Delsarte–Yudin bounds for 77 particles on the sphere S³ with the soft-core repulsion 1/(1 + (r/0.8)³)

N = 77 classical particles lie on the unit sphere in ℝ⁴, and r is the chord between two. The energy E sums 1/(1 + (r/0.8)³) over all 2926 pairs, and E₀ is its minimum. Particles may coincide.

Bounds are rounded outwards (lower ones down, upper ones up). Gaps and the slack on the trial come from the printed bounds.

Write 1/(1 + (r/0.8)³) as f(t), with t = x·y = 1 − r²/2. The zonal polynomials of S³ are P₁ = t, P₂ = (4t² − 1)/3, P₃ = 2t³ − t, P₄ = (16t⁴ − 12t² + 1)/5, P₅ = (16t⁵ − 16t³ + 3t)/3, … By the addition theorem, each structure factor S_k = 1 + (2/77) Σ_pairs P_k(t) is a sum of squares. For h = Σ c_k P_k,
E = 2964.5 c₀ − 38.5 h(1) + Σ_pairs (f − h) + 38.5 Σ_(k≥1) c_k S_k,
so E₀ ≥ 2964.5 c₀ − 38.5 h(1) if h ≤ f and c₁, c₂, … ≥ 0. Numerically f = 0.229 + 0.331 P₁ + 0.268 P₂ + 0.159 P₃ + 0.0682 P₄ + 0.0139 P₅ − 0.0103 P₆ − 0.0166 P₇ − 0.0147 P₈ + … The negative P₆ term rules out h = f.

Linear programs find h, and interval arithmetic proves h ≤ f. The dual optimum (uncertified) gives a particle w partners at each contact point t, and its first negative S_k shows the least degree worth trying next.
degree | t (w) with w ≥ 0.01 | f(t) | lower bound | next S_k ≤ −0.002 (k ≤ 20) | seconds
1 | −0.013 (76) | 0.151 | 441 | S₂ = −24 | 0.09
2 | −1 (15), 0.23 (61) | 0.06, 0.211 | 530.8 | S₃ = −27 | 0.1
3 | −0.511 (37.4), 0.469 (38.6) | 0.089, 0.319 | 601.5 | S₄ = −13 | 0.07
4 | −1 (5.3), −0.296 (41.5), 0.564 (29.1), 1 (0.11) | 0.06, 0.109, 0.386, 1 | 623.75 | S₅ = −14 | 0.1
5 | −0.866 (8.1), −0.316 (33.7), 0.447 (31.7), 1 (2.5) | 0.066, 0.107, 0.306, 1 | 628.32 | S₈ = −4.2 | 0.1
8 | −1 (1.9), −0.764 (8), −0.3 (32.1), 0.448 (31.5), 1 (2.5) | 0.06, 0.072, 0.109, 0.306, 1 | 628.39 | S₉ = −3.1 | 0.1
11 | −0.947 (4.6), −0.544 (11.7), −0.274 (25.2), 0.442 (31.9), 1 (2.6) | 0.062, 0.086, 0.112, 0.303, 1 | 628.44 | – | 0.1

The best of 300 descents puts the particles on 26 sites, to within r = 0.02: 2 sites holding 4, 21 sites holding 3 and 3 sites holding 2. Between sites t runs from −0.999 to 0.651. Its S_k start 8.7×10⁻⁵, 0.0015, 0.0044, 0.027, 0.13, 6.7, 7.6, 1.8. Its verified energy gives 628.44 ≤ E₀ ≤ 629.51. Random positions average 669.54, so the correlation energy (the amount that the upper bound saves) is 40.03. Relative to the correlation energy, the gap is 471% at degree 1, 247% at 2, 70% at 3, 14% at 4, 3.0% at 5, 2.8% at 8 and 2.7% at 11.

A short certificate is exactly
h = 0.224936 + 0.31858 P₁ + 0.25005 P₂ + 0.13949 P₃ + 0.05484 P₄ + 0.0121 P₅,
with h ≤ f proved on 32 subintervals. It has h(1) = 0.999996 against f(1) = 1, so E₀ ≥ 628.32. Its slack on the trial is 1.19. From unrounded values, the S_k supply 13.4% of that, including S₄ (4.7%) and S₅ (5.3%). The table shares out the rest, assigning the trial's pairs to the nearest local minimum of f − h.
t | P₁, P₂, P₃, P₄, P₅ | f | h | pairs | share of slack
−0.866 | −0.866, 0.667, −0.433, 0.2, 0.0001 | 0.066307 | 0.066306 | 412 | 4.1%
−0.316 | −0.316, −0.2, 0.253, −0.008, −0.165 | 0.107068 | 0.107067 | 1320 | 20.4%
0.447 | 0.447, −0.067, −0.268, −0.152, 0.066 | 0.305646 | 0.305645 | 1116 | 62.1%
1 | 1, 1, 1, 1, 1 | 1.000000 | 0.999996 | 78 | under 0.1%

The same h gives E₀ ≥ 0.112468N² − 0.499998N for every N.
N | lower | trial's sites × occupancy | upper
75 | 595.13 | 23×3 + 3×2 | 596.32
76 | 611.61 | 2×4 + 20×3 + 4×2 | 612.83
77 | 628.32 | 2×4 + 21×3 + 3×2 | 629.51
78 | 645.25 | 2×4 + 22×3 + 2×2 | 646.42
79 | 662.41 | 2×4 + 23×3 + 1×2 | 663.55

Must particles come close? If all pairs have r ≥ r₀, h ≤ f is only needed there, and degree 20 gives E ≥ 628.70 for r₀ = 0.05, E ≥ 629.38 for r₀ = 0.1 and E ≥ 631.43 for r₀ = 0.2. The last exceeds the upper bound, so every ground state has a pair with r < 0.2.